Frustrating spins 1/2 on a doubly bridged pair of triangles

All 6 sites have spin s = 1/2. H = Σ J Sᵢ·Sⱼ over 8 bonds:
J = 3 on 1–2, 1–3, 4–6, 5–6
J = −1 on 2–5, 3–4
J = x on 2–3, 4–5
As x rises from 0, bound the first point x* at which the ground state's total spin changes.

Bounds are rounded outwards (lower ones down, upper ones up), and the intercepts and slopes of the states' lines are rounded up. Percentages come from the printed bounds.

Write H = A + xB. For x ≤ 0, Lieb–Mattis applies to the sublattices {1,6} and {2,3,4,5}, of spins 2×1/2 = 1 and 4×1/2 = 2, so S = 1. Let E be the lowest energy with S = 1, and F that of the other 3 sectors. Certified diagonalization (<0.1 s) gives, at x = 0:
S | multiplets | energy ≥ | slope ⟨B⟩ ≤
0 | 5 | −5.383 | 0.484
1 | 9 | −6.266 | 0.500
2 | 5 | −2.001 | 0.501
3 | 1 | 2.499 | 0.501

Split B into solvable pieces:
  S₂·S₃ ≥ −(1/2)×(1/2 + 1) = −0.75; likewise S₄·S₅
So B ≥ −2×0.75 = −1.5. By Weyl, F ≥ −5.383 − 1.5x while E's state at x = 0 gives E ≤ −6.265 + 0.5x, so x* ≥ 0.882/2 ≥ 0.441.

E and F are concave, so they lie above their chords and below their states' lines ⟨A⟩ + x⟨B⟩. The spin holds while one of E's lines is under F's chords, and has changed once one of F's lines is under E's chords. A coarse scan first finds the spin changed at x = 3, so start there.
x = 3: E ≥ −4.83 with line −4.956 + 0.043x, and F ≥ −5.001 (S = 0) with line −3.499 − 0.499x.
  −6.265 + 0.5x minus F's chord is −0.882 at 0 and 0.236 at 3, so x* ≥ 3×0.882/1.118 ≥ 2.36.
  −3.499 − 0.499x minus E's chord is 2.767 at 0 and −0.166 at 3, so x* ≤ 3×2.767/2.933 ≤ 2.84.
x = 2.5: E ≥ −5.026 with line −6.222 + 0.479x, and F ≥ −4.751 (S = 0) with line −3.499 − 0.499x.
  [0, 2.5] is safe: at worst, at 2.5, −5.024 < −4.751.
  −6.222 + 0.479x minus F's chord is −0.2735 at 2.5 and 0.216 at 3, so x* ≥ 2.5 + 0.5×0.2735/0.4895 ≥ 2.779.
  −3.499 − 0.499x minus E's chord is 0.2795 at 2.5 and −0.166 at 3, so x* ≤ 2.5 + 0.5×0.2795/0.4455 ≤ 2.814.
x = 2.83: E ≥ −4.877 with line −6.003 + 0.399x, and F ≥ −4.916 (S = 0) with line −3.499 − 0.499x.
  −6.003 + 0.399x minus F's chord is −0.2545 at 2.5 and 0.04217 at 2.83, so x* ≥ 2.5 + 0.33×0.2545/0.29667 ≥ 2.783.
  −3.499 − 0.499x minus E's chord is 0.2795 at 2.5 and −0.03417 at 2.83, so x* ≤ 2.5 + 0.33×0.2795/0.31367 ≤ 2.795.
x = 2.79: E ≥ −4.8928 with line −6.0689 + 0.4217x, and F ≥ −4.8951 (S = 0) with line −3.4999 − 0.4999x.
  −6.0689 + 0.4217x minus F's chord is −0.26365 at 2.5 and 0.002743 at 2.79, so x* ≥ 2.5 + 0.29×0.26365/0.266393 ≥ 2.7870.
  −3.4999 − 0.4999x minus E's chord is 0.27635 at 2.5 and −0.001821 at 2.79, so x* ≤ 2.5 + 0.29×0.27635/0.278171 ≤ 2.7882.

So 2.7870 ≤ x* ≤ 2.7882. The width is 0.043% of the lower end, and Weyl's bound reached 16% of that end. Classical spins start to cant near 1.50. Further diagonalization finds a ground state with S = 0 at x = 2.8, 3, 5 and 10.